Two-sided bounds on the ionization energies of HCCI

HCCI is linear, in the order H–C–C′–I along z. It has C–H = 1.07 Å, C–C′ = 1.21 Å and C′–I = 2.01 Å. Ĥ is the Coulomb Hamiltonian of 10 electrons (28 more are frozen) in 8 orbitals: 9σ² 3π⁴ 4π⁴ of Hartree–Fock (RHF) in def2-TZVP (whose core potential replaces a further 28 electrons, not counted in the labels), and the span of their 3 most occupied MP2 natural virtuals. Its rounded integrals define a finite-basis problem, not the continuum one. Energies are in eV, with totals counted from E(RHF) = −372.921 Eh. The Fock levels are 9σ −15.77, 3π −12.55, 4π −9.95, 10σ 5.50 and 5π 7.61. Percentages are uncertified weights of vectors in excitations i → a of the RHF determinant (only the largest are listed).

ψ is the lowest of 326 ¹A₁ states (in C₂v). Bound the vertical ionization energies I₁ ≤ I₂ ≤ …, counted within each symmetry, to ²B₂ and ²A₁ states of HCCI⁺ in the same orbitals, with trial spaces of up to n + 1 holes and n particles (1h, 2h1p, …) and sharp floors under higher levels. Bounds are rounded outwards. Widths are taken from the printed bounds; other table entries, intermediate steps and diagnostics use unrounded values.

As exceptions, the intervals for I + ε and comparisons between bounds come from the printed numbers. In the tables, the Ritz value θ₁ is an upper bound, and so is rounded up.

A converged Temple bound fixes ψ's energy at −2.3239. Counted from there, Ritz values θ_j are upper bounds on I_j. Let W be the Gram matrix of their residuals, with W₁₁ = σ₁². Let β_m be level m + 1, rounded down after an untimed diagonalization and proved by a Cholesky factorization, so that I_(m+1) ≥ β_m. If θ_m < β_m, the eigenvalues of the m×m matrix θ_j δ_jk − W_jk/√((β_m − θ_j)(β_m − θ_k)) are lower bounds on I₁ to I_m (Lehmann; Temple for m = 1).

²B₂ has 602 states, beginning with 91% 4π hole, 87% 3π hole, 60% 4π² → 5π and 69% 4π² → 5π, and β₁ = 12.15, β₂ = 16.64 and β₃ = 17.40. The bare 4π hole has θ = 9.951 + 2.324, and 14% of its variance is from 2h1p terms; its largest part is 30% 3π² 4π → 5π². At 3h2p, θ₁ = 9.921, θ₂ = 12.326, W₁₁ = 6.906, W₂₂ = 7.034 and |W₁₂| = 1.317. Temple gives I₁ ≥ 9.921 − 6.906/(12.15 − 9.921) ≈ 6.82. For m = 2 the diagonal is 9.921 − 6.906/6.719 = 8.89 and 12.326 − 7.034/4.314 = 10.70, and the coupling 1.317/√(6.719×4.314) = 0.245, so I₁ ≥ 8.86 and I₂ ≥ 10.72.
space | size | ms | θ₁ | σ₁ | I₁ ≥ (m = 1) | I₁ ≥ (m = 2) | I₁ ≥ (m = 3) | I₂ without β₁
1h | 2 | 1 | 12.28 | 8.61 | – | −25.61 | – | [−4.29, 14.88]
2h1p | 23 | 3 | 11.68 | 7.61 | −110 | −7.20 | – | [1.82, 13.89]
3h2p | 123 | 4 | 9.93 | 2.63 | 6.82 | 8.86 | – | [10.72, 12.33]
4h3p | 327 | 10 | 9.87 | 2.15 | 7.84 | 9.13 | 9.21 | [11.67, 12.22]
5h4p | 517 | 31 | 9.776 | 0.352 | 9.723 | 9.757 | 9.758 | [12.128, 12.154]
6h5p | 590 | 39 | 9.775 | 0.282 | 9.741 | 9.762 | 9.763 | [12.1446, 12.1516]
At 4h3p, m = 3 is 3.1 times as tight as Temple.

²A₁ has 580 states, beginning with 89% 9σ hole, 78% 4π² → 10σ, 72% 4π² → 10σ and 89% 3π 4π → 10σ, and β₁ = 16.57, β₂ = 16.93 and β₃ = 18.45. The bare 9σ hole has θ = 15.766 + 2.324, and 17% of its variance is from 2h1p terms; its largest part is 31% 9σ 3π² → 5π². At 3h2p, Temple gives I₁ ≥ 15.767 − 2.791²/(16.57 − 15.767) ≈ 6.0.
space | size | ms | θ₁ | σ₁ | I₁ ≥ (m = 1) | I₁ ≥ (m = 2) | I₁ ≥ (m = 3)
1h | 1 | 2 | 18.09 | 8.55 | – | – | –
2h1p | 18 | 0.9 | 17.39 | 7.25 | – | – | –
3h2p | 114 | 1 | 15.77 | 2.79 | 6.07 | – | −55.11
4h3p | 316 | 4 | 15.65 | 1.77 | 12.25 | 6.62 | 14.48
5h4p | 501 | 10 | 15.577 | 0.389 | 15.424 | 13.709 | 15.517
6h5p | 572 | 14 | 15.5740 | 0.143 | 15.5533 | 15.5588 | 15.5667
At 4h3p, m = 3 is 2.9 times as tight as Temple. At 5h4p, m = 2 is 12 times looser than Temple.

The best bounds, including those from β, compare with Koopmans' theorem (ε is the Fock level, as rounded) as follows, for the distinct tabulated levels enclosed to within 2 eV:
state | largest part | I | width/I | Koopmans' −ε | I + ε
1 ²B₂ | 91% 4π hole | [9.763, 9.775] | 0.12% | 9.95 | [−0.187, −0.175]
2 ²B₂ | 87% 3π hole | [12.15, 12.1516] | 0.013% | 12.55 | [−0.4000, −0.3984]
1 ²A₁ | 89% 9σ hole | [15.5667, 15.5740] | 0.047% | 15.77 | [−0.2033, −0.1960]